Stability against breakup of a negative biexciton with hole mass 1 and electron masses 5, 5 and 2

Five point charges move in continuous three-dimensional space, with H = Σ pᵢ²/2mᵢ + Σᵢ<ⱼ qᵢqⱼ/rᵢⱼ and ħ = 1. Particles 1 to 5 have charges −1, −1, −1, +1, +1 and masses 5, 5, 2, 1, 1. E is the bottom of the spectrum, at zero total momentum, with identical particles symmetric in space. Labels such as 14 name groups of particles. Is there a bound state, and by how much?

All bounds are rounded outwards (lower ones down, upper ones up). Percentages come from the printed numbers and, except the first trial function's, are rounded down.

By the HVZ theorem the continuum starts at the lowest breakup into two fragments. A trial energy proves binding only against lower bounds on those. A fragment with no attraction counts as 0, and a pair with attraction −g/r and ν = 1/mᵢ + 1/mⱼ has −g²/(2ν). Triples are bounded below by a verified local energy (Barta) or by their pairs, and quadruples by a splitting into triples or by H₂'s clamped-nuclei curve. Upper bounds come from Gaussians or from their own breakups. Rounded outwards:
14, 15, 24, 25: g = 1, ν = 1.2, energy [−0.41667, −0.41666]
34, 35: g = 1, ν = 1.5, energy [−0.33334, −0.33333]
124, 125: [−0.45247, −0.45077], at least 8.1% below its pair 14
134, 135, 234, 235: [−0.42161, −0.41783], at least 0.27% below its pair 14
145, 245: [−0.43894, −0.43649], at least 4.7% below its pair 14
345: [−0.35044, −0.34837], at least 4.5% below its pair 34
1234, 1235: [−0.61355, −0.45077]
1245: [−0.94994, −0.88107]
1345, 2345: [−0.88160, −0.78391]

The breakups, up to symmetry, are:
fragments | their charges | energy
1245 + 3 | 0, −1 | [−0.94994, −0.88107]
134 + 25 | −1, 0 | [−0.83828, −0.83449]
124 + 35 | −1, 0 | [−0.78581, −0.78410]
1345 + 2 | 0, −1 | [−0.88160, −0.78391]
1234 + 5 | −2, +1 | [−0.61355, −0.45077]
145 + 23 | +1, −2 | [−0.43894, −0.43649]
345 + 12 | +1, −2 | [−0.35044, −0.34837]
123 + 45 | −3, +2 | 0
The threshold is in [−0.94994, −0.88107].

A first trial function is exp(−Σ aᵢⱼrᵢⱼ²), with a₁₄ = a₁₅ = a₂₄ = a₂₅ = 0.084, a₃₄ = a₃₅ = 8.5×10⁻⁴ and the rest zero. Its kinetic energy is (3/2)Σaν ≈ (3/2)(4 × 0.084 × 1.2 + 2 × 8.5×10⁻⁴ × 1.5) ≈ 0.609. Each ⟨1/r⟩ is √(8/(πΩ)), where Ω is the pair's resistance in a network of conductances aᵢⱼ: Ω₁₂ = 11.90, Ω₁₃ = Ω₂₃ = 594.2, Ω₁₄ = Ω₁₅ = Ω₂₄ = Ω₂₅ = 8.914, Ω₃₄ = Ω₃₅ = 591.2, Ω₄₅ = 11.84. The potential energy is 0.4626 + 2 × 0.06546 − 4 × 0.5345 − 2 × 0.06563 + 0.4638 ≈ −1.212. The total, about −0.603, is 37% short of −0.94994.

Sums of such Gaussians, symmetrized and with every aᵢⱼ locally optimized as a random search adds terms, under a growing cap on their widths, give in ball arithmetic the upper bounds U. Margins are relative, and rounded down.
Gaussians | U | margin below −0.94994 | below −0.88107 (no proof) | seconds
1 | −0.771 | −18.9% | −12.5% | 0.08
4 | −0.858 | −9.68% | −2.62% | 0.4
12 | −0.880 | −7.37% | −0.122% | 1.0
35 | −0.89551 | −5.73% | 1.63% | 2.3
100 | −0.89867 | −5.40% | 1.99% | 7.2
300 | −0.89923 | −5.34% | 2.06% | 43

The best U is 0.018 below the fragments' own upper bound, but two upper bounds prove nothing. Binding stays unproved until 1245 + 3 can be shown to lie above −0.89923. A separate splitting of H into triples gives E ≥ −1.4140, so the binding energy is at most 0.533.

In the last trial state (⟨1/r⟩ is rounded so as to raise the energy, and ⟨r⟩ is uncertified):
pairs | qᵢqⱼ | ⟨1/r⟩ | ⟨r⟩ | ⟨r⟩ of the pair alone
12 | +1 | 0.39753 | 3.05 | –
13, 23 | +1 | 0.27018 | 4.74 | –
14, 15, 24, 25 | −1 | 0.60272 | 2.58 | 1.80
34, 35 | −1 | 0.35653 | 4.38 | 2.25
45 | +1 | 0.38765 | 3.34 | –